Exactly solvable pieces for the mixed-spin (5/2, 3/2) Heisenberg model on a partly bond-decorated prismatic pentagonal lattice, J = (1, 1, 1)

Spins 5/2 (A and C sites) and 3/2 (B sites) sit on the infinite prismatic pentagonal lattice with an extra site on each bond of one kind. Its 2D cell has five sites (A, B1, B2, C1, C2), and C2(1,0) is C2 shifted by (1,0) cells. Each cell's seven bonds form three symmetry classes:
class 1, J₁ = 1: B1–C1, B1–C2, B2–C1, B2–C2(1,0) (making chains)
class 2, J₂ = 1: A–B1, A–B2(0,−1) (original bonds, making three-site paths)
class 3, J₃ = 1: A–A(1,0) (original bonds, making chains)
H = Σ J Sᵢ·Sⱼ counts each bond once, with ħ = 1. Bound the ground-state energy per site, e.

Decimal bounds are rounded outwards (lower ones down, upper ones up). Gaps and percentages come from the printed numbers.

Let cₖ be the mean of ⟨S·S⟩ over class k. The classes have 4/5, 2/5 and 1/5 bonds per site, so e = (4/5)c₁ + (2/5)c₂ + (1/5)c₃. An operator inequality on a small piece, averaged over its symmetry copies, constrains c₁, c₂ and c₃ in any state. Minimizing e under such constraints gives a lower bound. A piece's sites are numbered as listed, and a sum of spins shares its letter with its quantum number.

Single bonds allow −21/4 ≤ c₁, c₂ ≤ 15/4 for spins 3/2 and 5/2 and −35/4 ≤ c₃ ≤ 25/4 for spins 5/2 and 5/2, so e ≥ −161/20, with the optimum c = (−21/4, −21/4, −35/4).

Stars.
(a) On the two-arm star {B1, C1, C2}, K = S₂+S₃ and T = S₁+K give S₁·K = (1/2)T(T+1) − (1/2)K(K+1) − 15/8, with minimum −9 at (K, T) = (5, 7/2) (next −15/2 at (4, 5/2), then −6 at (3, 3/2)). Its two bonds of class 1 give 2c₁ ≥ −9, which the last optimum's −21/2 violates.
(b) On the three-arm star {A, B1, A(1,0), A(−1,0)}, K = S₂+S₃+S₄ and T = S₁+K give S₁·K = (1/2)T(T+1) − (1/2)K(K+1) − 35/8, with minimum −75/4 at (K, T) = (13/2, 4) (next −65/4 at (11/2, 3), then −55/4 at (9/2, 2) and (13/2, 5)). Its bonds 1–2 (class 2) and 1–3, 1–4 (class 3) give c₂ + 2c₃ ≥ −75/4, which the last optimum's −91/4 violates.
(c) On the three-arm star {B1, A, C1, C2}, K = S₂+S₃+S₄ and T = S₁+K give S₁·K = (1/2)T(T+1) − (1/2)K(K+1) − 15/8, with minimum −51/4 at (K, T) = (15/2, 6) (next −45/4 at (13/2, 5), then −39/4 at (11/2, 4)). Its bonds 1–3, 1–4 (class 1) and 1–2 (class 2) give 2c₁ + c₂ ≥ −51/4, which the last optimum's −63/4 violates.
By (a), (b) and (c), e = (1/10)(2c₁) + (1/10)(c₂ + 2c₃) + (3/10)(2c₁ + c₂) ≥ −9/10 − 15/8 − 153/40 = −33/5, now at c = (−9/2, −15/4, −15/2).

Trial states give upper bounds.
Point the spins in a plane, with A at 0°, B1 at 180°, B2 at 100°, C1 at 320°, C2 at 40°, and turn them by 200° and 280° per cell along the two axes. Then c₁ = (15/4)cos 140°, c₂ = (15/4)cos 180° and c₃ = (25/4)cos 160°, so e ≤ −4.9727.
Put B1 and B2 down and A, C1 and C2 up, reversing with each step along the first axis. Then 3 of 4, 2 of 2 and 1 of 1 bonds are antiparallel, so c = (−15/8, −15/4, −25/4) and e ≤ −17/4 = −4.25.
On each antiparallel bond, with i up and j down, now apply exp(−2iθ SˣᵢSʸⱼ), and write s = sin θ, u = cos θ. These gates commute, and a partner of spin S shortens a site's mean spin by u^(2S). Summing 2S over a site's partners gives m = 16 (A), 15 (B1), 10 (B2), 6 (C1) and 3 (C2). With g = uᵐ⁻¹, a gated bond's ⟨S·S⟩ is multiplied by gᵢgⱼ + s(gᵢ + gⱼ), and any other's by u^(2S) for each partner that its ends don't share:
  c₁ = (15/16)u¹³ − (15/16)u¹⁴ − (15/16)u¹⁶ − (15/16)u¹⁹ − (15/16)su² − (15/8)su⁵ − (15/16)su⁹ − (15/8)su¹⁴
  c₂ = −(15/8)u²⁴ − (15/8)u²⁹ − (15/8)su⁹ − (15/8)su¹⁴ − (15/4)su¹⁵
  c₃ = −(25/4)u³⁰ − (25/2)su¹⁵
At s = 0.09, c ≈ (−2.2324, −4.0067, −6.5906) and e ≤ −4.7067.

Each row keeps the pieces above it, except in the last column. Gaps run from the exact fractions above to the −4.9727 of the coplanar state, relative to its magnitude.
pieces added | inequalities kept for these pieces (the strongest for each left side) | e ≥ | gap | e ≥ from these and single bonds
single bonds | 6 | −8.0500 | 62% | −8.0500
stars | 8 | −6.6000 | 33% | −6.6000
Of the inequalities kept in all rows together, five aren't printed above, as no bound in the table needs them.

So −6.6000 ≤ e ≤ −4.9727. The coplanar state, with c ≈ (−2.8727, −3.75, −5.8731), leaves slack 3.2546 in (a), 3.2538 in (b) and 3.2546 in (c). Multiplied by 1/10, 1/10 and 3/10, that is 20%, 20% and 60% of the gap of 1.6273. With e ≤ −4.9727, the inequalities above force −4.500 ≤ c₁ ≤ −1.903; c₂ ≤ 0.944; c₃ ≤ 0.637.

Varying J₂ alone also uses:
  2c₃ ≥ −15, from equal weights on the two-arm star {A, A(1,0), A(−1,0)}
  2c₂ + c₃ ≥ −65/4, from equal weights on the three-arm star {A, B1, B2(0,−1), A(1,0)}
  2c₂ + 2c₃ ≥ −45/2, from equal weights on the four-arm star {A, B1, B2(0,−1), A(1,0), A(−1,0)}
The bound is then a broken line:
J₂ | optimal c | e ≥
0 to 3/2 | (−9/2, −15/4, −15/2) | −51/10 − (3/2)J₂
3/2 to 2 | (−31/8, −5, −25/4) | −87/20 − 2J₂